A particle in a floor plan of nine rectangles

· · A · ·
B C D E F
G H I · ·

The columns are 2, 1, 1, 4 and 4 wide, and the rows, from the top, 1, 4 and 1 high. Bound the lowest eigenvalue λ of the continuum −∇² in the lettered region, with ψ = 0 on its walls. Then bound the probabilities of some well-occupied rectangles.

Bounds, including those on probabilities, are rounded outwards (lower ones down, upper ones up). Gaps and the probabilities' ranges come from the printed bounds.

Enlarging the region lowers λ, so the enclosing 12×6 box gives λ ≥ π²(1/144 + 1/36) ≥ 0.3426. Rounding it into a disc of the same area 53 also lowers it (Faber–Krahn), so λ ≥ 2.4048²π/53 ≥ 0.3427. Along a wall-to-wall chord of length ℓ, the kinetic energy is at least π²/ℓ² per unit probability. Summed over the axis-parallel chords through a point, 1/ℓ² is 1/144 + 1/36 = 5/144 in D; 1/144 + 1/25 = 169/3600 in B and C; 1/144 + 1/16 = 5/72 in E and F; 1/36 + 1/16 = 13/144 in I; 1/25 + 1/16 = 41/400 in G and H; 1/36 + 1 = 37/36 in A. So λ ≥ 5π²/144 ≥ 0.3426.

The inscribed 12×4 rectangle BCDEF gives λ ≤ 5π²/72 ≤ 0.6854. A better trial state mixes the normalized ground states of two rectangles, each extended by zero: u₁ on BCDEF (12×4, level 0.6854) and u₂ on BCDGHI (4×5, level 1.012). Where they overlap, (∫uᵢuⱼ, ∫∇uᵢ·∇uⱼ) is (0.332, 0.155) for u₁u₂. These are rounded to the safe side, and ψ = 5u₁ + u₂ has ∫ψ² ≥ 29.32 and ∫|∇ψ|² ≤ 19.697, so λ ≤ 0.6718.

Hersch's method gives each shared edge its own number p, and adds p∫ψ² over that edge to the energy on one side and −p∫ψ² on the other, which changes nothing in total. Each rectangle then separates into intervals with these Robin coefficients at their ends (∞ at walls), and λ is at least the lowest rectangle's level. The table gives each interval's two coefficients and its ground state, with rounded constants and coordinates measured within the rectangle, and adds up the exact levels, each rounded down.

rectangle | x ends: ground state | y ends: ground state | level ≥
A | (∞, ∞): sin(πx) | (−3.05, ∞): sinh(3.04(1−y)) | 9.869 − 9.218 = 0.651
B | (∞, −0.34): sin(0.475x) | (0.87, ∞): sin(0.629(4−y)) | 0.225 + 0.395 = 0.620
C | (0.34, −0.08): cos(0.463x − 0.63) | (0.94, ∞): sin(0.637(4−y)) | 0.213 + 0.405 = 0.618
D | (0.08, 0.14): cos(0.464x − 0.17) | (1.46, 3.05): sin(0.632(4−y) + 0.20) | 0.215 + 0.399 = 0.614
E | (−0.14, 0.25): sinh(0.0809(4−x) + 0.34) | (∞, ∞): sin(πy/4) | −0.007 + 0.616 = 0.609
F | (−0.25, ∞): (4−x) | (∞, ∞): sin(πy/4) | 0.616
G | (∞, −0.33): sin(0.488x) | (∞, −0.87): sin(0.616y) | 0.238 + 0.380 = 0.618
H | (0.33, 0.15): cos(0.674x − 0.46) | (∞, −0.94): sin(0.422y) | 0.454 + 0.177 = 0.631
I | (−0.15, ∞): sin(1.47(1−x)) | (∞, −1.46): sinh(1.23y) | 2.158 − 1.514 = 0.644

Hence λ ≥ 0.609, set by E. Subdividing tightens this. Each row below uses the optimal p on its grid for the lower bound, and Rayleigh–Ritz with piecewise biquadratic functions for the upper one. Graded parts grow as 1:3:5:… from both ends.

parts per side | numbers p | functions | lower | upper | gap/upper | time
1 | 10 | 21 | 0.614 | 0.644 | 4.7% | 7 ms
2 equal | 56 | 113 | 0.619 | 0.639 | 3.1% | 20 ms
4 equal | 256 | 513 | 0.6251 | 0.6340 | 1.4% | 40 ms
8 equal | 1088 | 2177 | 0.6287 | 0.6330 | 0.68% | 0.1 s
8 graded | 1088 | 2177 | 0.6306 | 0.6325 | 0.30% | 0.1 s
16 graded | 4480 | 8961 | 0.63181 | 0.63236 | 0.087% | 0.7 s

The certificate's 0.609 closes 92% of the gap between Faber–Krahn's 0.3427 and the upper bound 0.63236.

Add a potential ±v where the ground state has probability P. As a trial state it gives λ(±v) ≤ λ ± vP, so with λ ≤ 0.63236, Hersch's lower bounds on λ(+v) and λ(−v) confine P.

place | v | λ(+v) ≥ | λ(−v) ≥ | proved range of P | best trial state
E | 0.05 | 0.65347 | 0.60708 | 42.2% to 50.6% | 46.5%
D | 0.1 | 0.64913 | 0.61146 | 16.7% to 20.9% | 18.7%
C | 0.1 | 0.64615 | 0.61385 | 13.7% to 18.6% | 16.0%
B | 0.1 | 0.64008 | 0.62072 | 7.7% to 11.7% | 9.6%